Casimir bounds for Mn₁₀ as a triangulated polyhedron with 10 vertices

Sites 1, 3, 5, 6, 8, 9 are Mn³⁺ (s = 2); sites 2, 4, 7, 10 are Mn⁴⁺ (s = 3/2). H = Σ J Sᵢ·Sⱼ over 24 bonds (model values, cm⁻¹):
J = 30 on 2–4, 2–7, 4–10, 7–10
J = 20 on the path 1–2–…–10, 1–4, 1–5, 2–5, 2–8, 3–8, 4–8, 5–7, 5–10, 6–10, 7–9, 8–10
Bound E₀, the lowest of its 4,000,000 energies, by splitting H into solvable pieces.

Bounds are rounded outwards (lower ones down, upper ones up). Gaps, the slack and its shares come from the printed numbers.

If H is a sum of pieces, E₀ is at least the sum of their lowest eigenvalues. S(A) sums the spins on the sites A, so S(A)² = Σ s(s+1) + 2Σ Sᵢ·Sⱼ. Two such spins of sizes a and b, coupled to c (written a ⊗ b → c), have S(A)·S(B) = [c(c+1) − a(a+1) − b(b+1)]/2. Images are under the 8 symmetries generated by (1 3)(5 8)(6 9), (2 4)(7 10) and (1 6)(2 7)(3 9)(4 10).

Minimizing each bond, E₀ ≥ −16×20×(3/2)×(2 + 1) − 4×20×2×(2 + 1) − 4×30×(3/2)×(3/2 + 1) = −2370. That would need S₅·S(1,2,4,6,7,10) = −2×6 − 4×4.5 = −30, below its minimum −22.

A star is a site with some of its neighbours. A linear program shares the couplings among stars:
  5 S₂·S(1,3,4,5,7,8) ≥ −5×(3/2)×(11 + 1) = −90; likewise S₄·S(1,2,3,5,8,10), S₇·S(2,5,6,8,9,10) and S₁₀·S(4…9)
  15 S₅·S(1,2,4,6,7,10) ≥ −15×2×(10 + 1) = −330; likewise S₈·S(2,3,4,7,9,10)
  10 S₂·S(1,3,4,7) ≥ −10×(3/2)×(7 + 1) = −120; likewise S₄·S(1,2,3,10), S₇·S(2,6,9,10) and S₁₀·S(4,6,7,9)
  5 S₁·S(2,4,5) ≥ −5×2×(5 + 1) = −60; likewise S₃·S(2,4,8), S₆·S(5,7,10) and S₉·S(7,8,10)
Pairs in several pieces get their full J: 10 + 2×5 = 20 on 1–2; 15 + 5 = 20 on 1–5, 2–5; 2×10 + 2×5 = 30 on 2–4, 2–7 (and pairs equivalent by symmetry). So E₀ ≥ −4×90 − 2×330 − 4×120 − 4×60 = −1740. No weights do better: ⟨Sᵢ·Sⱼ⟩ = −3.5 on 1–2, 1–4, 2–3, 3–4, 6–7, 6–10, 7–9, 9–10; −5 on 1–5, 3–8, 5–6, 8–9; −2.25 on 2–4, 7–10; −3 on 2–5, 2–8, 4–5, 4–8, 5–7, 5–10, 7–8, 8–10; −2.75 on 2–7, 4–10 obeys all such inequalities at this energy. But it makes S(1,2,4,5)² = 19.5 + 2×(−2×3.5 − 5 − 2.25 − 2×3) = −21, below its minimum 0.

Adding triangles and tetrahedra:
  7.5 S(1,2,4,5)² ≥ 0; likewise S(2,3,4,8)², S(5,6,7,10)² and S(7,8,9,10)²
  1.25 S(1,2,5)² ≥ 1.25×(1/2)×(3/2) = 0.9375 [8 images]
  2.5 S₂·S(1,7) ≥ −2.5×(3/2)×(7/2 + 1) = −16.875 [8 images]
  1.25 S(2,5,7)² ≥ 0; likewise S(2,7,8)², S(4,5,10)² and S(4,8,10)²
  15 S₂·S₇ ≥ −15×(3/2)×(3/2 + 1) = −56.25; likewise S₄·S₁₀
Pairs in several pieces get their full J: 15 + 2×2.5 = 20 on 1–2, 1–5, 2–5; 2×15 = 30 on 2–4; 15 + 6×2.5 = 30 on 2–7 (and pairs equivalent by symmetry). Subtract the squares' s(s+1) terms, 85×6 + 80×3.75 = 810. So E₀ ≥ 8×0.9375 − 8×16.875 − 2×56.25 − 810 = −1050. Bicliques such as S(2,4)·S(1,3,5,8) gain nothing.

S(A)², S(B)² and S(A)·S(B) commute, so mixed pieces are solvable too, bonded or not:
  14.3 S₂·S(1,3,4,5,7,8) + 2 S(1,3,4,5,7,8)² is least at 3/2 ⊗ 5 → 7/2: 14.3×(−9) + 2×30 = −68.7 [4 images]
  −8 S(1,5)·S(3,8) + 3.2 S(1,5)² + 3.2 S(3,8)² is least at 4 ⊗ 4 → 8: −8×16 + 3.2×20 + 3.2×20 = 0 [2 images]
  −2.2 S(1,5)·S(7,10) + 1.1 S(1,5)² + 0.55 S(7,10)² is least at 3 ⊗ 3 → 6: −2.2×9 + 1.1×12 + 0.55×12 = 0 [4 images]
  −1.8 S₂·S(5,6,10) + 0.85 S(5,6,10)² is least at 3/2 ⊗ 3/2 → 3: −1.8×2.25 + 0.85×3.75 = −0.8625 [8 images]
  −0.8 S(2,7)·S(4,10) + 0.7 S(2,7)² + 0.7 S(4,10)² is least at 0 ⊗ 0 → 0: −0.8×0 + 0.7×0 + 0.7×0 = 0
Pairs in several pieces get their full J: 14.3 + 4 + 1.7 = 20 on 1–2; 2×4 − 8 = 0 on 1–3, 1–8; 6.4 + 2×4 + 2.2 + 2×1.7 = 20 on 1–5; 4 − 1.8 − 2.2 = 0 on 1–7; 2×14.3 + 2×1.1 − 0.8 = 30 on 2–4; 14.3 + 2×4 + 1.7 − 1.8 − 2.2 = 20 on 2–5; 2×14.3 + 1.4 = 30 on 2–7; 2×4 − 0.8 − 4×1.8 = 0 on 2–10; 4×4 − 2×8 = 0 on 5–8 (and pairs equivalent by symmetry). Subtract the squares' s(s+1) terms, 30×3.75 + 80×6 = 592.5. So E₀ ≥ −4×68.7 − 8×0.8625 − 592.5 = −874.2.

Any state's mean energy bounds E₀ from above. A collinear state with 4, 5, 7, 8 down frustrates 1–2, 2–3, 4–5, 4–8, 5–7, 6–10, 7–8, 9–10 and gives −4×80 − 4×67.5 − 8×60 + 8×60 = −590. In a coupled state Sᵢ acts as gᵢS(A) (projection theorem), with g = 1 at first. Joining A to B adds the energy K times the product S(A)·S(B), where K = Σ J gᵢgⱼ over the bonds between them:
  Align S(1,6) to 4: g = 1/2.
  Align S(2,10) to 3: g = 1/2.
  Align S(3,9) to 4: g = 1/2.
  Align S(4,7) to 3: g = 1/2.
  S(3,9) with S₈, 4 ⊗ 2 → 2: product (6 − 20 − 6)/2 = −10, K = 2×20×(1/2) = 20, energy −200; g scales by (20 − 10)/6 = 5/3 and −2/3.
  S(1,6) with S₅, 4 ⊗ 2 → 2: product (6 − 20 − 6)/2 = −10, K = 2×20×(1/2) = 20, energy −200; g scales by (20 − 10)/6 = 5/3 and −2/3.
  S(1,5,6) with S(3,8,9), 2 ⊗ 2 → 0: product (0 − 6 − 6)/2 = −6, K = 0, energy 0.
  S(2,10) with S(4,7), 3 ⊗ 3 → 0: product (0 − 12 − 12)/2 = −12, K = 4×30×(1/2)×(1/2) = 30, energy −360.
So E₀ ≤ −2×200 − 360 = −760, with S = 0.

method | certified E₀ | relative gap to −789.97
24 bonds | ≥ −2370.00 | 200%
+ 358 stars | ≥ −1740.00 | 120%
+ 24 triangles and tetrahedra | ≥ −1050.00 | 33%
+ 74 bicliques | ≥ −1050.00 | 33%
19 pieces as above | ≥ −874.20 | 11%
best mixed pieces found (0.6 s) | ≥ −869.50 | 10%
SDP, ⟨O†O⟩ ≥ 0 for O linear in the spins (12 moments, <0.1 s) | ≥ −970.01 | 23%
SDP, O quadratic (192 moments, 0.2 s) | ≥ −813.40 | 3.0%
collinear | ≤ −590.00 | 25%
coupled | ≤ −760.00 | 3.8%
matrix-product state (80 multiplets kept, S = 0, 2 s) | ≤ −789.97 | 0

Uncertified ⟨Sᵢ·Sⱼ⟩, averaged over images, in the matrix-product state (coupled state in brackets): −1.56 (0.00) on 1–2, −3.77 (−5.00) on 1–5, −0.58 (−3.00) on 2–4, −0.17 (0.00) on 2–5, −2.94 (−3.00) on 2–7. The last split's slack, −789.97 + 874.2 = 84.23, divides among its pieces by how far their means in that state (from unrounded correlations) exceed their minima:
piece | mean | minimum | share with images
14.3 S₂·S(1,3,4,5,7,8) + 2 S(1,3,4,5,7,8)² | −60.9 | −68.7 | 37%
−8 S(1,5)·S(3,8) + 3.2 S(1,5)² + 3.2 S(3,8)² | 11.6 | 0 | 28%
−1.8 S₂·S(5,6,10) + 0.85 S(5,6,10)² | 0.97 | −0.8625 | 17%
−2.2 S(1,5)·S(7,10) + 1.1 S(1,5)² + 0.55 S(7,10)² | 3.2 | 0 | 15%
−0.8 S(2,7)·S(4,10) + 0.7 S(2,7)² + 0.7 S(4,10)² | 2.4 | 0 | 3%